Temple and Schur bounds for V₃Cr as a centred triangle

Site 1 is Cr³⁺ (s = 3/2); sites 2, 3, 4 are V⁴⁺ (s = 1/2). H = Σ J Sᵢ·Sⱼ over 6 bonds (model values, cm⁻¹):
J = 100 on 2–3
J = 80 on 2–4
J = 60 on 3–4
J = 30 on 1–2, 1–3, 1–4
Bound E(S), the lowest energy of total spin S, and find the ground state's spin.

Bounds are rounded outwards (lower ones down, upper ones up), and the terms of Schur's sum are rounded up. Errors and differences come from the printed numbers.

With S(…) summing spins, H is H₀ = 100 S₂·S₃ + 60 S(2,3)·S₄ + 30 S₁·S(2,3,4) plus V = 20 S₂·S₄. If S(2,3) and S(2,3,4) have spins a and b, H₀ has Kambe's levels ε = 20 a(a+1) + 15 b(b+1) + 15 S(S+1) − 153.75. Also 20 S₂·S₄ ≥ −20×(1/2)×(1/2 + 1) = −15.

By Weyl, a sector's nth level is at least its nth ε − 15; ρ is this bound for n = 2. Its first Kambe state has ⟨H⟩ = η ≥ E, where each bond of V adds J × projection factors × the dot product of the groups it joins. V's squared elements w to other states follow from 6j symbols, and only nonzero ones are listed. Temple gives E ≥ η − Σw/(ρ − η) if η < ρ. The Schur complement gives E ≥ L if L < ρ and Σ w/(ε − 15 − L) ≤ η − L.

S = 1, 3 multiplets: (a, b) = (0, 1/2) at ε = −112.5, (1, 1/2) at −72.5, (1, 3/2) at −27.5.
  η = −112.5 + 0 = −112.5, and ρ = −87.5.
  To (1, 1/2) at −72.5: w = 20²×3/16 = 75
  Temple: E ≥ −112.5 − 75/25 ≥ −115.50.
  Schur: L = −115.21 works, as 75/27.71 ≤ 2.707 ≤ 2.71.

S = 0, 1 multiplet: (a, b) = (1, 3/2) at ε = −57.5.
  η = −57.5 + 20×(1/2)×(1/2) = −52.5, which is E.

S = 2, 3 multiplets: (a, b) = (0, 1/2) at ε = −52.5, (1, 1/2) at −12.5, (1, 3/2) at 32.5.
  η = −52.5 + 0 = −52.5, and ρ = −27.5.
  To (1, 1/2) at −12.5: w = 20²×3/16 = 75
  Temple: E ≥ −52.5 − 75/25 ≥ −55.50.
  Schur: L = −55.21 works, as 75/27.71 ≤ 2.707 ≤ 2.71.

Diagonalization certifies −114.82051 ≤ E(1) ≤ −114.82050. Errors from that upper end, relative to η − E ≈ −112.5 + 114.8205 = 2.3205, with Schur and Ritz keeping the lowest Kambe states exactly:
  Weyl: ≥ −127.5 (546%)
  Temple: ≥ −115.50 (29%)
  1 state: ≥ −115.21 (17%), ≤ −112.5 (100%)
  2 states: ≥ −114.82051 (<0.01%), ≤ −114.82050 (<0.01%)
Second-order perturbation theory, −112.5 − 75/40 ≈ −114.38, is too high by 19% of η − E.

For other spins Weyl gives E(3) ≥ 107.5 from (1, 3/2). So S = 1 is lowest, by between −55.21 + 114.8205 = 59.6105 and −52.5 + 114.82051 = 62.32051 cm⁻¹.